Where the heavier nuclei go in He₂H₂⁵⁺ as a piece of the body-centred cubic lattice

Sites 1–4 are fixed at (0,0,1), (0,2,1), (1,1,0) and (2,2,1), in units of 1.8/√3. Arrangement I has He on 1 and 2; II has He on 1 and 3; III has He on 1 and 4; IV has He on 2 and 3. The other sites hold protons. An electron in ℝ³ has H = −½Δ − Σ Zᵢ/rᵢ in atomic units, Zᵢ being the 4 charges and rᵢ its distances to them. How do I, II, III and IV rank by the ground energy E, and by E + U with the nuclear repulsion U?

Bounds are rounded outwards (lower ones down, upper ones up). Differences and the percentage come from the printed bounds.

First, each one's point group, its repulsion, and the upper bound from an atomic orbital exp(−Zᵢrᵢ) on the best site:
I (C₁): U = 5/1.8 + 6/√4.32 + 2/√8.64 is in [6.34494, 6.34495]. Site 2 feels the potential 1/1.8 + 3/2.08 ≈ 2.00, and gives E ≤ −3.99.
II (C₁): U = 8/1.8 + 3/√4.32 + 2/√8.64 is in [6.56823, 6.56824]. Site 3 feels the potential 4/1.8 ≈ 2.22, and gives E ≤ −4.21.
III (Cs): U = 5/1.8 + 4/√4.32 + 4/√8.64 is in [6.06310, 6.06311]. Site 1 feels the potential 1/1.8 + 1/2.08 + 2/2.94 ≈ 1.72, and gives E ≤ −3.71.
IV (Cs): U = 8/1.8 + 4/√4.32 + 1/√8.64 is in [6.70915, 6.70916]. Site 3 is as in II.

By Lieb's monotonicity theorem, E can't fall if none of the 6 distances shrinks. No matching of equal nuclei does that for any two of I, II, III and IV.

Write E = −k²/2. Relative to −½Δ + k²/2, each k/rᵢ has the eigenvalue 1/n on the nth shell of Sturmians (hydrogen orbitals with exponent k) about its site. Raising these to 1/(N+1) past shell N can only strengthen the attraction, and dropping them only weaken it, so finite matrices enclose E (Birman–Schwinger). The table has these enclosures, and how many of the 6 pairs they order.
N | I | II | III | IV | by E | by E+U | time
2 | [−5.61, −2.87] | [−5.66, −3.02] | [−5.58, −2.66] | [−5.66, −3.08] | 0 | 0 | 0.1 s
4 | [−4.42, −3.91] | [−4.58, −4.11] | [−4.22, −3.60] | [−4.63, −4.20] | 0 | 0 | 0.1 s
6 | [−4.27, −4.09] | [−4.45, −4.29] | [−4.01, −3.79] | [−4.51, −4.36] | 5 | 0 | 0.4 s
9 | [−4.217, −4.158] | [−4.409, −4.355] | [−3.941, −3.866] | [−4.468, −4.418] | 6 | 3 | 2.7 s

N = 9 leaves open I/II, I/III, II/III in E + U. The ground state is invariant under its point group, and the same shells give a floor ρ under the second invariant level. So an invariant Gaussian trial function with variance σ² has Temple's E ≥ ⟨H⟩ − σ²/(ρ − ⟨H⟩).
I: 452 functions (10 s) give E ≤ ⟨H⟩ ≤ −4.193278 and σ² ≤ 0.000238; with ρ = −3.78, E(I) ≥ −4.193278 − 0.000238/0.413278 ≥ −4.19386.
II: 452 functions (10 s) give E ≤ ⟨H⟩ ≤ −4.387926 and σ² ≤ 0.000243; with ρ = −3.79, E(II) ≥ −4.387926 − 0.000243/0.597926 ≥ −4.38834.
III: 277 functions (7.3 s) give E ≤ ⟨H⟩ ≤ −3.910450 and σ² ≤ 0.000109; with ρ = −2.89, E(III) ≥ −3.910450 − 0.000109/1.02045 ≥ −3.91056.

With the best bounds above, the differences in E are II − IV in [0.029, 0.081], I − II in [0.19406, 0.19507] and III − I in [0.28271, 0.28341]. So IV < II < I < III. The widest enclosure is 9.9% of the least difference between IV and III, 0.50744. The differences in E + U are III − I in [0.00086, 0.00158], II − III in [0.02723, 0.02778] and IV − II in [0.060, 0.112]. So I < III < II < IV. I beats III although its nuclei repel more.